The equation of state of the Hubbard model with exchange on the triangular necklace

Spin-½ electrons move on an infinite one-dimensional lattice with sites A, B and C in each cell. Each cell's bonds, with the far end's cell offset in brackets, are of three types:
  α (in triangles): A–B, A–C, with t = 1, J = 0.4
  β (in triangles): B–C, with t = 1, J = 0.4
  γ (backbone): A–A(1), with t = 0.25, J = 0.03
Coordination numbers are 4 for A, and 2 for B and C.

  H = Σ_bonds [−t T_ij + J S_i·S_j] + Σ_sites U d_i,

with T_ij = Σ_σ (c†_iσ c_jσ + h.c.), n_i = n_i↑ + n_i↓, d_i = n_i↑ n_i↓ and S_i the spin at i. Here U = 8. Let e(n) be the ground-state energy per site at n electrons per site. What do bounds on it prove about the chemical potential, the charge gap at n = 5/3 and phase separation?

Bounds are rounded outwards (lower ones down, upper ones up), and the lines' intercepts down; a tiny safety margin can shift even round values. Percentages come from the printed numbers.

Lower bounds come from Anderson's argument. In a symmetry-averaged state equivalent terms have equal means, so one cell of H − μ Σ n_i has the same mean as any cluster operator h with the same total coefficient for each type of term. That mean is at least the lowest level of h over all particle numbers. The equivalent sites are B ~ C. The coefficients are optimized on the sites A0 B0 C0 A1, and then on A0 A1 B1 C1 A2 B2 C2 A3, there with T_ij and S_i·S_j allowed on further pairs, in 5 s a point. Sites are named by position, so B1 is site B of cell 1. Upper bounds are from matrix-product states of bond dimension up to 56. The gap between the two is given relative to the energy that the upper bound gains over uncorrelated sites, filled at random so as to minimize just the on-site terms.

At n = 5/3, with sites numbered from 1 as listed, the coefficients on four sites, at μ = 8.94, round to
  h = −2(T_12 + T_13)/2 − T_23 − 0.25 T_14 + 0.8(S_1·S_2 + S_1·S_3)/2 + 0.4 S_2·S_3 + 0.03 S_1·S_4 + 3.78 d_1 + 4.22 d_4 + 16(d_2 + d_3)/2 − 4.69 n_1 − 4.25 n_4 − 17.88(n_2 + n_3)/2.
With 0, 1, 2, … electrons the lowest levels are about 0.00, −10.30, −19.35, −23.96, −28.20, −29.72, −29.883, −29.880, −29.64. The proved minimum gives e ≥ [−29.8831 + 8.94 × 5]/3 ≥ 4.9389. A separate certificate, not shown, has less rounded coefficients, and its own minimum over all particle numbers gives 4.9396.

The table's other lower bounds, including all those on 8 sites, come from separate certificates that are not shown. Unless stated otherwise, what follows uses the better lower bound in each row. Each certificate holds at every density, as a line of slope μ below e(n).
n | lower bound, 4 sites | lower bound, 8 sites | upper bound | uncorrelated sites | gap | the better bound's line
1/6 | −0.3644 | −0.3586 | −0.3542 | 0 | 1.2% | −0.0178 − 2.045n
1/3 | −0.6877 | −0.6772 | −0.6747 | 0 | 0.37% | −0.1829 − 1.483n
2/3 | −1.0185 | −1.0131 | −1.0128 | 0 | 0.030% | −1.1078 + 0.142n
1 | −0.3603 | −0.3441 | −0.3425 | 0 | 0.47% | −4.7831 + 4.439n
4/3 | 2.0091 | 2.0203 | 2.0225 | 2.6667 | 0.34% | −8.6637 + 8.013n
5/3 | 4.9396 | 4.9609 | 4.9692 | 5.3333 | 2.3% | −9.9208 + 8.929n
11/6 | 6.4414 | 6.4545 | 6.4604 | 6.6667 | 2.9% | −10.2674 + 9.121n
Exactly, e(0) = 0 and e(2) = 8.

Since e is convex, its slopes on either side of n lie between those of any chords to a lower and a higher density. The best chords give:
  n = 1/6: μ ≥ (−0.3586 − 0)/(1/6) ≥ −2.16 and μ ≤ (−0.6747 + 0.3586)/(1/6) ≤ −1.89
  n = 1/3: μ ≥ (−0.6772 + 0.3542)/(1/6) ≥ −1.94 and μ ≤ (−1.0128 + 0.6772)/(1/3) ≤ −1.00
  n = 2/3: μ ≥ (−1.0131 + 0.6747)/(1/3) ≥ −1.02 and μ ≤ (−0.3425 + 1.0131)/(1/3) ≤ 2.02
  n = 1: μ ≥ (−0.3441 + 1.0128)/(1/3) ≥ 2.00 and μ ≤ (2.0225 + 0.3441)/(1/3) ≤ 7.10
  n = 4/3: μ ≥ (2.0203 + 0.3425)/(1/3) ≥ 7.08 and μ ≤ (4.9692 − 2.0203)/(1/3) ≤ 8.85
  n = 5/3: μ ≥ (4.9609 − 2.0225)/(1/3) ≥ 8.81 and μ ≤ (6.4604 − 4.9609)/(1/6) ≤ 9.00
  n = 11/6: μ ≥ (6.4545 − 4.9692)/(1/6) ≥ 8.91 and μ ≤ (8 − 6.4545)/(1/6) ≤ 9.28
The charge gap at n = 5/3, the jump of the slope, is at most 9.00 − 8.81 = 0.19. Chords cannot show that it is positive.

If two densities coexist, e is linear between them. That rules out these pairs, and any that enclose them:
  0 and 1/3: mixed with weights 1/2 and 1/2, they have energy at least −0.3386, but e(1/6) ≤ −0.3542;
  1/6 and 2/3: mixed with weights 2/3 and 1/3, they have energy at least −0.5768, but e(1/3) ≤ −0.6747;
  1/3 and 1: mixed with weights 1/2 and 1/2, they have energy at least −0.5107, but e(2/3) ≤ −1.0128;
  2/3 and 4/3: mixed with weights 1/2 and 1/2, they have energy at least 0.5036, but e(1) ≤ −0.3425;
  1 and 5/3: mixed with weights 1/2 and 1/2, they have energy at least 2.3084, but e(4/3) ≤ 2.0225;
  4/3 and 11/6: mixed with weights 1/3 and 2/3, they have energy at least 4.9764, but e(5/3) ≤ 4.9692;
  5/3 and 2: mixed with weights 1/2 and 1/2, they have energy at least 6.4804, but e(11/6) ≤ 6.4604.

At a given μ the density minimizes e − μn. A line a + sn and a trial value Φ of e − μn then require a + (s − μ)n ≤ Φ.
  At μ = 0 the state with n = 2/3 reaches −1.0128, so n ≥ (−1.0128 + 0.1829)/(−1.483) ≥ 0.55 and n ≤ (−1.0128 + 1.1078)/0.142 ≤ 0.67.
  At μ = 2.5 the state with n = 1 reaches −2.8425, so n ≥ (−2.8425 + 1.1078)/(0.142 − 2.5) ≥ 0.73 and n ≤ (−2.8425 + 4.7831)/(4.439 − 2.5) ≤ 1.01.
  At μ = 4.5 the state with n = 1 reaches −4.8425, so n ≥ (−4.8425 + 4.7831)/(4.439 − 4.5) ≥ 0.97 and n ≤ (−4.8425 + 8.6637)/(8.013 − 4.5) ≤ 1.09.
  At μ = 7 the state with n = 1 reaches −7.3425, so n ≥ (−7.3425 + 4.7831)/(4.439 − 7) ≥ 0.99 and n ≤ (−7.3425 + 8.6637)/(8.013 − 7) ≤ 1.31.